Weighted cluster bounds for the extended Hubbard model on the square-octagon lattice at n = 1

Spin-½ electrons move on an infinite two-dimensional lattice with sites A, B, C and D in each cell. Each cell's bonds, with the far end's cell offset in brackets, are of two types:
  α (in squares): A–B, A–D, B–C, C–D
  β (between squares): A–C(1,0), B–D(0,1)
Each site has three bonds.

  H = Σ_bonds [−t T_ij + V q_i q_j] + Σ_sites (U/2) q_i²,

with T_ij = Σ_σ (c†_iσ c_jσ + h.c.) and q_i = n_i − 1. Here t = 1, V = 2 and U = 8. There is n = 1 electron per site, and e is the ground-state energy per site. How well do clusters of 2 to 8 sites bound e from below?

Bounds are rounded outwards (lower ones down, upper ones up), and levels are rounded down unless marked “about”. Gaps and percentages come from the printed numbers.

Single bonds. Sharing each site's terms equally among its bonds writes H as a sum of two-site operators h.
  α, 4 per cell: h = −T_12 + 2 q_1 q_2 + (4/3)(q_1² + q_2²). Its covalent and even ionic singlets form [[0, −2], [−2, 2/3]]. With N = 0 to 4 electrons the lowest levels are 14/3, 1/3, 1/3 − (1/3)√37 ≥ −1.6943, 1/3 and 14/3.
  β, 2 per cell: the same h as α.
The minima add, so e ≥ [4 × (−1.6943) + 2 × (−1.6943)]/4 ≥ −2.5415.

Upper bounds come from trial states. Uncorrelated sites, filled at random so as to minimize just the on-site terms, have energy 0. A Hartree–Fock state in a doubled cell (local spins up to 0.43, hardly any net spin) gives e ≤ −0.4580. Separate strips holding 11/12 of the bonds, in matrix-product states of bond dimension 120, give e ≤ −0.4866. A gap is the distance from a lower bound to −0.4866, relative to the energy 0.4866 gained over the uncorrelated sites.

Anderson's clusters. Averaging a ground state over the lattice's symmetries keeps its energy and gives equivalent terms equal means. All sites are equivalent. So if a cluster operator h has the same total coefficient, for each type of term, as one cell of H, then 4e = ⟨h⟩, which is at least the lowest level λ of h over all sectors of particle number and Sᶻ. Particle–hole symmetry makes a chemical potential unnecessary. A cluster's means refer to the lowest state of h, or to a mixture if there are several. The table gives the lower bound on e when each total is shared equally, and when the shares are optimized. Sites are named by position, so B10 is site B of cell (1,0).
row | sites | shape | bonds | largest sector | equal weights | optimized | gap | seconds
(a) | A00 B00 D01 | path | 1α 1β | 9 | −1.7910 | −1.4038 | 188% | <0.1
(b) | A00 B00 C00 D01 | star | 2α 1β | 36 | −1.1150 | −0.7829 | 61% | <0.1
(c) | A00 B00 C00 D00 D01 | 4-ring, one dangling site | 4α 1β | 100 | −1.1138 | −0.7411 | 52% | 0.1
(d) | A00 B00 C00 D00 D01 C10 | 4-ring, two dangling sites | 4α 2β | 400 | −0.9086 | −0.7006 | 44% | 0.3
(e) | A00 B00 C00 D00 A01 C01 D01 | 4-ring, three dangling sites | 6α 1β | 1225 | −1.1977 | −0.6640 | 36% | 0.9
(f) | A01 B10 A11 B11 C11 D11 D12 | 4-ring, three dangling sites | 4α 3β | 1225 | −0.8283 | −0.6466 | 33% | 0.8
(g) | A00 B00 C00 D00 A01 B01 C01 D01 | two 4-rings | 8α 1β | 4900 | −1.2754 | −0.6535 | 34% | 4
(h) | A01 B10 A11 B11 C11 D11 D12 C21 | 4-ring, four dangling sites | 4α 4β | 4900 | −0.8375 | −0.6199 | 27% | 3
With equal weights (e), (g) and (h) each lose to some smaller cluster. Optimized, (b) with 4 sites beats every equal-weight row. At equal size, optimized (h) beats (g) despite having fewer bonds.

Number the sites as listed, from 1. Row (a) has bonds α 12, β 23. Its optimized weights round to
  h = −4 T_12 − 2 T_23 + 4.23 q_1² + 11.42 q_2² + 0.35 q_3² + 8 q_1 q_2 + 4 q_2 q_3.
With 0, 1, 2, … electrons the lowest levels are about 28.00, 3.12, −5.616, −5.615, −5.616, 3.12, 28.00. The proved minimum gives e ≥ −5.6157/4 ≥ −1.4040. A separate certificate, not shown, has less rounded coefficients, and its own minimum over all particle numbers gives −1.4038.

Row (c) has bonds α 12 14 23 34, β 25. Its optimized weights round to
  h = −3.41(T_12 + T_23)/2 − 0.59(T_14 + T_34)/2 − 2 T_25 + 1.49(q_1² + q_3²)/2 + 12.87 q_2² + 0.02 q_4² + 1.62 q_5² + 8.67(q_1 q_2 + q_2 q_3)/2 − 0.67(q_1 q_4 + q_3 q_4)/2 + 4 q_2 q_5.
The levels are about 28.00, 1.99, −2.957, −2.918, −2.82, −2.964, −2.82, −2.918, −2.957, 1.99, 28.00. The proved minimum gives e ≥ −2.9641/4 ≥ −0.7411.

Row (d) has bonds α 12 14 23 34, β 16 25. Its optimized weights round to
  h = −1.93 T_12 − 1.86(T_14 + T_23)/2 − 0.21 T_34 − 2(T_16 + T_25)/2 + 13.69(q_1² + q_2²)/2 + 1.3(q_3² + q_4²)/2 + 1.01(q_5² + q_6²)/2 + 3.28 q_1 q_2 + 4.53(q_1 q_4 + q_2 q_3)/2 + 0.19 q_3 q_4 + 4(q_1 q_6 + q_2 q_5)/2.
The levels are about 28.00, 11.54, 0.80, −0.78, −1.99, −2.50, −2.802, −2.50, −1.99, −0.78, 0.80, 11.54, 28.00. The proved minimum gives e ≥ −2.8023/4 ≥ −0.7006.

Row (h) has bonds α 34 36 45 56, β 15 26 38 47. In its certificate, h is the sum over rows of the coefficient times the average of the operators.
operators | equal share | mean at equal shares (uncertified) | optimized coefficient, rounded
q_i², total 16:
  q_1², q_2², q_7², q_8² | 1/2 | 0.06 | 0.88
  q_3², q_4², q_5², q_6² | 1/2 | 0.27 | 15.12
The terms that leave no choice add −4(T_34 + T_36 + T_45 + T_56)/4 − 2(T_15 + T_26 + T_38 + T_47)/4 + 8(q_3 q_4 + q_3 q_6 + q_4 q_5 + q_5 q_6)/4 + 4(q_1 q_5 + q_2 q_6 + q_3 q_8 + q_4 q_7)/4.
The levels are about 28.00, 17.19, 8.08, 2.90, −1.10, −1.46, −1.97, −2.26, −2.479, −2.26, −1.97, −1.46, −1.10, 2.90, 8.08, 17.19, 28.00. The proved minimum gives e ≥ −2.4795/4 ≥ −0.6199. Equal weights let ⟨q_3²⟩ exceed ⟨q_1²⟩ by 0.21, and the optimum brings both to about 0.18.

Reweighting (h) gains 0.2176, or 62% of its gap at equal weights.

The gap 0.1333 of (h) splits among the terms of H by the difference of their uncertified means:
term | coefficient per site | mean in the bound | in the best trial state | part of the gap
T_ij on α bonds | −1 | 0.6417 | 0.6195 | 0.022
T_ij on β bonds | −0.5 | 1.0217 | 0.4501 | 0.286
q_i² | 4 | 0.1844 | 0.1177 | −0.267
q_i q_j on α bonds | 2 | −0.0556 | −0.0410 | 0.029
q_i q_j on β bonds | 1 | −0.0936 | −0.0309 | 0.063

Result: −0.6199 ≤ e ≤ −0.4866, a gap of 27%. The lower bound comes from row (h), as worked above. The best mean-field energy found, −0.4580, is too high by 0.0286 to 0.1619.